Casimir bounds for Ni₁₄ as a 14-site fragment of the face-centred cubic lattice

All 14 sites are Ni²⁺ (s = 1). H = Σ J Sᵢ·Sⱼ over 35 bonds (model values, cm⁻¹):
J = 8 on 1–3, 1–5, 1–6, 1–7, 2–5, 2–9, 2–11, 3–5, 3–6, 3–8, 3–9, 3–10, 3–12, 4–6, 4–10, 4–13, 5–7, 5–9, 5–11, 5–12, 6–7, 6–10, 6–12, 6–13, 7–12, 8–9, 8–10, 8–14, 9–11, 9–12, 9–14, 10–12, 10–13, 10–14, 12–14
Bound E₀, the lowest of its 4,782,969 energies, by splitting H into solvable pieces.

Bounds are rounded outwards (lower ones down, upper ones up). Gaps, the slack and its shares come from the printed numbers.

If H is a sum of pieces, E₀ is at least the sum of their lowest eigenvalues. S(A) sums the spins on the sites A, so S(A)² = Σ s(s+1) + 2Σ Sᵢ·Sⱼ. Two such spins of sizes a and b, coupled to c (written a ⊗ b → c), have S(A)·S(B) = [c(c+1) − a(a+1) − b(b+1)]/2. Images are under the 32 symmetries generated by (2 11), (4 13), (2 4)(5 6)(9 10)(11 13), (1 8)(5 9)(6 10)(7 14) and (1 7)(3 12)(8 14).

Minimizing each bond, E₀ ≥ −35×8×1×(1 + 1) = −560. That would need S₃·S(1,5,6,8,9,10,12) = −7×2 = −14, below its minimum −8.

A star is a site with some of its neighbours. A linear program shares the couplings among stars:
  4 S₃·S(1,5,6,8,9,10,12) ≥ −4×1×(7 + 1) = −32; likewise S₁₂·S(3,5,6,7,9,10,14)
  4 S₅·S(1,2,3,7,9,11,12) ≥ −4×1×(7 + 1) = −32 [4 images]
  4 S₁·S(3,5,6,7) ≥ −4×1×(4 + 1) = −20; likewise S₇·S(1,5,6,12), S₈·S(3,9,10,14) and S₁₄·S(8,9,10,12)
  4 S₂·S(5,9,11) ≥ −4×1×(3 + 1) = −16; likewise S₄·S(6,10,13), S₁₁·S(2,5,9) and S₁₃·S(4,6,10)
Pairs in several pieces get their full J: 2×4 = 8 on 1–3, 1–5, 1–7, 2–5, 2–11, 3–5, 3–12, 5–9 (and pairs equivalent by symmetry). So E₀ ≥ −2×32 − 4×32 − 4×20 − 4×16 = −336. No weights do better: ⟨Sᵢ·Sⱼ⟩ = −1.5 on 1–3, 1–7; −1 on 1–5, 2–5, 3–5, 3–12; −2 on 2–11, 5–9 (and images) obeys all such inequalities at this energy. But it makes S(2,5,9,11)² = 8 + 2×(−4×1 − 2×2) = −8, below its minimum 0.

Adding triangles and tetrahedra:
  4 S(2,5,9,11)² ≥ 0; likewise S(4,6,10,13)²
  2 S(3,5,9,12)² ≥ 0; likewise S(3,6,10,12)²
  2 S(1,3,5)² ≥ 0 [8 images]
  2 S(1,5,7)² ≥ 0; likewise S(1,6,7)², S(8,9,14)² and S(8,10,14)²
  −4 S₅·S₉ ≥ −4×1×1 = −4; likewise S₆·S₁₀
Pairs in several pieces get their full J: 2×4 = 8 on 1–3, 1–5, 1–7, 3–5, 3–12; 8 + 4 − 4 = 8 on 5–9 (and pairs equivalent by symmetry). Subtract the squares' s(s+1) terms, 120×2 = 240. So E₀ ≥ −2×4 − 240 = −248. Bicliques such as S(1,12)·S(3,5,6,7) gain nothing.

S(A)², S(B)² and S(A)·S(B) commute, so mixed pieces are solvable too, bonded or not:
  2.8 S₃·S(1,5,6,8,9,10,12) + 0.35 S(1,5,6,8,9,10,12)² is least at 1 ⊗ 4 → 3: 2.8×(−5) + 0.35×20 = −7 [2 images]
  4 S₅·S(1,2,3,7,9,11,12) + 0.6 S(1,2,3,7,9,11,12)² is least at 1 ⊗ 3 → 2: 4×(−4) + 0.6×12 = −8.8 [4 images]
  1.5 S₁·S(3,5,6,7) + 0.25 S(3,5,6,7)² is least at 1 ⊗ 3 → 2: 1.5×(−4) + 0.25×12 = −3 [4 images]
  −1.2 S(1,3)·S(2,9,11) + 0.175 S(1,3)² + 0.7 S(2,9,11)² is least at 0 ⊗ 0 → 0: −1.2×0 + 0.175×0 + 0.7×0 = 0 [8 images]
  −0.7 S₅·S(8,9,10,14) + 0.175 S(8,9,10,14)² is least at 1 ⊗ 2 → 3: −0.7×2 + 0.175×6 = −0.35 [4 images]
  0.6 S(1,7)·S(5,6) + 0.95 S(1,7)² − 1.55 S(5,6)² is least at 0 ⊗ 2 → 2: 0.6×0 + 0.95×0 − 1.55×6 = −9.3 [2 images]
  −1.2 S₃·S(7,12,14) + 0.3 S(7,12,14)² is least at 1 ⊗ 2 → 3: −1.2×2 + 0.3×6 = −0.6 [2 images]
  −1.3 S₁·S₈ ≥ −1.3×1×1 = −1.3; likewise S₇·S₁₄
  −2.4 S₁·S₁₂ ≥ −2.4×1×1 = −2.4; likewise S₃·S₇, S₃·S₁₄ and S₈·S₁₂
Pairs in several pieces get their full J: 1.2 − 1.2 = 0 on 1–2; 2.8 + 1.5 + 2×1.2 + 0.6 + 2×0.35 = 8 on 1–3; 4 + 1.5 + 0.7 + 0.6 + 0.5 + 2×0.35 = 8 on 1–5; 1.9 + 2×1.5 + 2×1.2 + 2×0.35 = 8 on 1–7; 0.7 + 0.6 − 1.3 = 0 on 1–8; 1.2 + 0.7 − 0.7 − 1.2 = 0 on 1–9; 2×1.2 + 0.7 + 0.5 − 1.2 − 2.4 = 0 on 1–12; 2×1.2 − 2×1.2 = 0 on 2–3; 4 + 2×1.4 + 1.2 = 8 on 2–5; 4×1.4 + 2×1.2 = 8 on 2–11; 4 + 2.8 + 1.2 + 0.7 + 0.5 − 1.2 = 8 on 3–5; 2×2.8 + 4×1.2 − 2×1.2 = 8 on 3–12; 2×0.7 + 2×0.5 + 2×0.35 − 3.1 = 0 on 5–6; 2×4 + 2×0.7 − 2×0.7 = 8 on 5–9; 2×0.7 − 2×0.7 = 0 on 5–10 (and pairs equivalent by symmetry). Subtract the squares' s(s+1) terms, 47.5×2 = 95. So E₀ ≥ −2×7 − 4×8.8 − 4×3 − 4×0.35 − 2×9.3 − 2×0.6 − 2×1.3 − 4×2.4 − 95 = −189.6.

Any state's mean energy bounds E₀ from above. A collinear state with 5, 6, 9, 10 down frustrates 1–3, 1–7, 2–11, 3–8, 3–12, 4–13, 5–9, 6–10, 7–12, 8–14, 12–14 and gives −24×8 + 11×8 = −104. In a coupled state Sᵢ acts as gᵢS(A) (projection theorem), with g = 1 at first. Joining A to B adds the energy K times the product S(A)·S(B), where K = Σ J gᵢgⱼ over the bonds between them:
  Align S(1,8,12) to 3: g = 1/3.
  Align S(3,7,14) to 3: g = 1/3.
  Align S(5,6,9) to 3: g = 1/3, inner bonds 8×1 = 8.
  S₄ with S₁₃, 1 ⊗ 1 → 1: product (2 − 2 − 2)/2 = −1, K = 8, energy −8; g scales by 1/2 and 1/2.
  S₂ with S₁₁, 1 ⊗ 1 → 1: product (2 − 2 − 2)/2 = −1, K = 8, energy −8; g scales by 1/2 and 1/2.
  S(1,8,12) with S(3,7,14), 3 ⊗ 3 → 3: product (12 − 12 − 12)/2 = −6, K = 7×8×(1/3)×(1/3) = 56/9, energy −112/3; g scales by 1/2 and 1/2.
  S(2,11) with S(5,6,9), 1 ⊗ 3 → 2: product (6 − 2 − 12)/2 = −4, K = 4×8×(1/3)×(1/2) = 16/3, energy −64/3; g scales by (2 − 4)/6 = −1/3 and 4/3.
  S(1,3,7,8,12,14) with S(4,13), 3 ⊗ 1 → 4: product (20 − 12 − 2)/2 = 3, K = 0, energy 0; g scales by (12 + 3)/20 = 3/4 and 1/4.
  S(2,5,6,9,11) with S₁₀, 2 ⊗ 1 → 3: product (12 − 6 − 2)/2 = 2, K = 8×(4/9) = 32/9, energy 64/9; g scales by (6 + 2)/12 = 2/3 and 1/3.
  S(1,3,4,7,8,12,13,14) with S(2,5,6,9,10,11), 4 ⊗ 3 → 1: product (2 − 20 − 12)/2 = −15, K = 14×8×(1/8)×(8/27) + 6×8×(1/8)×(1/3) = 166/27, energy −830/9.
So E₀ ≤ 8 − 2×8 − 112/3 − 64/3 + 64/9 − 830/9 = −1366/9, with S = 1.

method | certified E₀ | relative gap to −165.66
35 bonds | ≥ −560.00 | 238%
+ 780 stars | ≥ −336.00 | 103%
+ 32 triangles and tetrahedra | ≥ −248.00 | 50%
+ 113 bicliques | ≥ −248.00 | 50%
32 pieces as above | ≥ −189.60 | 14%
best mixed pieces found on pairs, ≤ 6 connected sites, stars or bicliques (0.2 s) | ≥ −187.80 | 13%
SDP, ⟨O†O⟩ ≥ 0 for O linear in the spins (18 moments, <0.1 s) | ≥ −251.25 | 52%
SDP, O quadratic (432 moments, 0.3 s) | ≥ −172.67 | 4.2%
collinear | ≤ −104.00 | 37%
coupled | ≤ −151.77 | 8.4%
matrix-product state (80 multiplets kept, S = 1, 3 s) | ≤ −165.66 | 0

Uncertified ⟨Sᵢ·Sⱼ⟩, averaged over images, in the matrix-product state (coupled state in brackets): −0.584 (−0.667) on 1–3, −0.610 (−0.573) on 1–5, −0.946 (−0.667) on 1–7, −0.633 (−0.628) on 2–5, −1.000 (−1.000) on 2–11, −0.708 (−0.573) on 3–5, −0.266 (−0.667) on 3–12, 0.695 (0.944) on 5–9. The last split's slack, −165.66 + 189.6 = 23.94, divides among its pieces by how far their means in that state (from unrounded correlations) exceed their minima:
piece | mean | minimum | share with images
−1.2 S(1,3)·S(2,9,11) + 0.175 S(1,3)² + 0.7 S(2,9,11)² | 1.51 | 0 | 50%
4 S₅·S(1,2,3,7,9,11,12) + 0.6 S(1,2,3,7,9,11,12)² | −7.90 | −8.8 | 15%
1.5 S₁·S(3,5,6,7) + 0.25 S(3,5,6,7)² | −2.56 | −3 | 7%
0.6 S(1,7)·S(5,6) + 0.95 S(1,7)² − 1.55 S(5,6)² | −8.45 | −9.3 | 7%
−2.4 S₁·S₁₂ | −2.08 | −2.4 | 5%
2.8 S₃·S(1,5,6,8,9,10,12) + 0.35 S(1,5,6,8,9,10,12)² | −6.51 | −7 | 4%
−0.7 S₅·S(8,9,10,14) + 0.175 S(8,9,10,14)² | −0.11 | −0.35 | 4%
−1.3 S₁·S₈ | −0.88 | −1.3 | 4%
−1.2 S₃·S(7,12,14) + 0.3 S(7,12,14)² | −0.25 | −0.6 | 3%
Rounding makes the shares total 99%.